Lower bounds from smaller clusters, for charges (+1, −3, −2, +4) of masses (10, 3, 2, 1)

Four point charges move in continuous three-dimensional space, with H = Σ pᵢ²/2mᵢ + Σᵢ<ⱼ qᵢqⱼ/rᵢⱼ and ħ = 1. Particles 1 to 4 have charges +1, −3, −2, +4 and masses 10, 3, 2, 1. E is the bottom of the spectrum, at zero total momentum. Labels such as 12 name groups of particles. Bound E by splitting H.

Bounds are rounded outwards (lower ones down, upper ones up). Gaps, and percentages of them, come from the printed numbers.

If H is split into pieces, E is at least the sum of their ground energies. An attraction −g/r with kinetic energy νk²/2, where the momentum k is conjugate to the separation, has the ground energy −g²/(2ν). An isolated pair has ν = 1/mᵢ + 1/mⱼ:
attracting pairs | g | ν | energy alone
12 | 3 | 13/30 | −10.38
13 | 2 | 0.6 | −10/3
24 | 12 | 4/3 | −54
34 | 8 | 1.5 | −64/3

Drop the repulsions (14, 23) and divide each particle's kinetic energy equally among its attractions. Rounded down, the pairs get ν₁₂ = 0.2166; ν₁₃ = 0.3; ν₂₄ = 2/3; ν₃₄ = 0.75, so E ≥ −½[9/0.2166 + 4/0.3 + 144/(2/3) + 64/0.75] ≥ −178.11. Better, particle 1 gives 0.59 to 12 and 0.41 to 13; 2 gives 0.52 to 12 and 0.48 to 24; 3 gives 0.23 to 13 and 0.77 to 34; 4 gives 0.77 to 24 and 0.23 to 34. Then ν₁₂ = 0.2323; ν₁₃ = 0.156; ν₂₄ = 0.93; ν₃₄ = 0.615, and E ≥ −½[9/0.2323 + 4/0.156 + 144/0.93 + 64/0.615] ≥ −161.65.

At zero total momentum p₁ can be eliminated, and any combination Σcₙpₙ with cⱼ − cᵢ = 1 (and c₁ = 0) is conjugate to the separation of i and j. A semidefinite program picks
k₁₂ = p₂ + 0.49p₃ + 0.74p₄, ν₁₂ = 0.297
k₁₃ = 0.33p₂ + p₃ + 0.44p₄, ν₁₃ = 0.24
k₂₄ = −0.27p₂ + 0.16p₃ + 0.73p₄, ν₂₄ = 1.181
k₃₄ = 0.15p₂ − 0.5p₃ + 0.5p₄, ν₃₄ = 1.011
To three decimals, Σνk² is 0.432p₂² + 0.594p₃² + 1.091p₄² + 0.196p₂·p₃ + 0.195p₂·p₄ + 0.197p₃·p₄, and twice the kinetic energy is 0.433p₂² + 0.6p₃² + 1.1p₄² + 0.2p₂·p₃ + 0.2p₂·p₄ + 0.2p₃·p₄. Unrounded, the latter minus the former is positive semidefinite. So E ≥ −½[9/0.297 + 4/0.24 + 144/1.181 + 64/1.011] ≥ −116.11.

A triple can also keep part of a repulsion. Each takes a positive part of the kinetic form, which fixes its three ν (rounded here, with their shares of the isolated values; the rest of each is spent in triples that lack that pair). Its energy is at least inf (hφ)/φ for its Hamiltonian h and any φ > 0 (Barta). Here log φ is a polynomial of 255 terms in compactified distances, and Bernstein expansions verify the infimum. With optimized shares:
124: potential −3/r₁₂ − 3.96/r₂₄ + 3.12/r₁₄, with ν₁₂ = 0.3518 (81%), ν₂₄ = 0.4270 (32%), ν₁₄ = 0.1571 (14%). Its pair 24 alone would have −18.36, and the triple is above −18.460.
134: potential −2/r₁₃ − 1.12/r₃₄ + 0.88/r₁₄, with ν₁₃ = 0.4931 (82%), ν₃₄ = 0.3212 (21%), ν₁₄ = 0.0390 (3.5%). Its pair 13 alone would have −4.056, and the triple is above −4.881.
234: potential −8.04/r₂₄ − 6.88/r₃₄ + 6/r₂₃, with ν₂₄ = 0.9057 (68%), ν₃₄ = 1.1150 (74%), ν₂₃ = 0.2501 (30%). Its pair 24 alone would have −35.69, and the triple is above −37.949.
No attraction goes to 123. So E ≥ −18.460 − 4.881 − 37.949 ≥ −61.29.

From above, 200 correlated Gaussians give E ≤ −59.34, in ball arithmetic. Relative to that energy:
pieces | E ≥ | gap | seconds
pairs, equal shares | −178.11 | 200% | –
pairs, tuned shares | −161.65 | 172% | –
pairs, mixed momenta | −116.11 | 96% | 0.03
triples | −61.29 | 3.3% | 97
Thus −61.29 ≤ E ≤ −59.34, from the row for triples. Triples close 97% of the gap that pairs leave.

The rest is uncertified. The triples' own trial energies add up to −61.08, so up to about 11% of their gap comes from bounding them, and the rest from the splitting. With the repulsions dropped, the best triples would give about −113. In the Gaussian state the repulsion is 9.64 (14) and 16.4 (23), or 46% of the pairs' gap of 56.77. Each triple's mean in that state exceeds its bound. The last column is the loss, relative to |E|, of the best splitting without that triple and its copies.
triple | mean | excess, over all copies | loss without it
124 | −17.711 | 0.749 | 16%
134 | −4.403 | 0.478 | 3.1%
234 | −37.226 | 0.723 | 45%

The relaxations' optimal ⟨1/r⟩, beside the Gaussian state's:
pairs | coupling | pairs' optimum | triples' optimum | Gaussians
12 | −3 | 10.1 | 3.8 | 2.70
13 | −2 | 8.33 | 3.9 | 3.32
14 | +4 | dropped | 2.7 | 2.41
23 | +6 | dropped | 3.0 | 2.74
24 | −12 | 10.2 | 8.5 | 8.77
34 | −8 | 7.91 | 3.7 | 3.10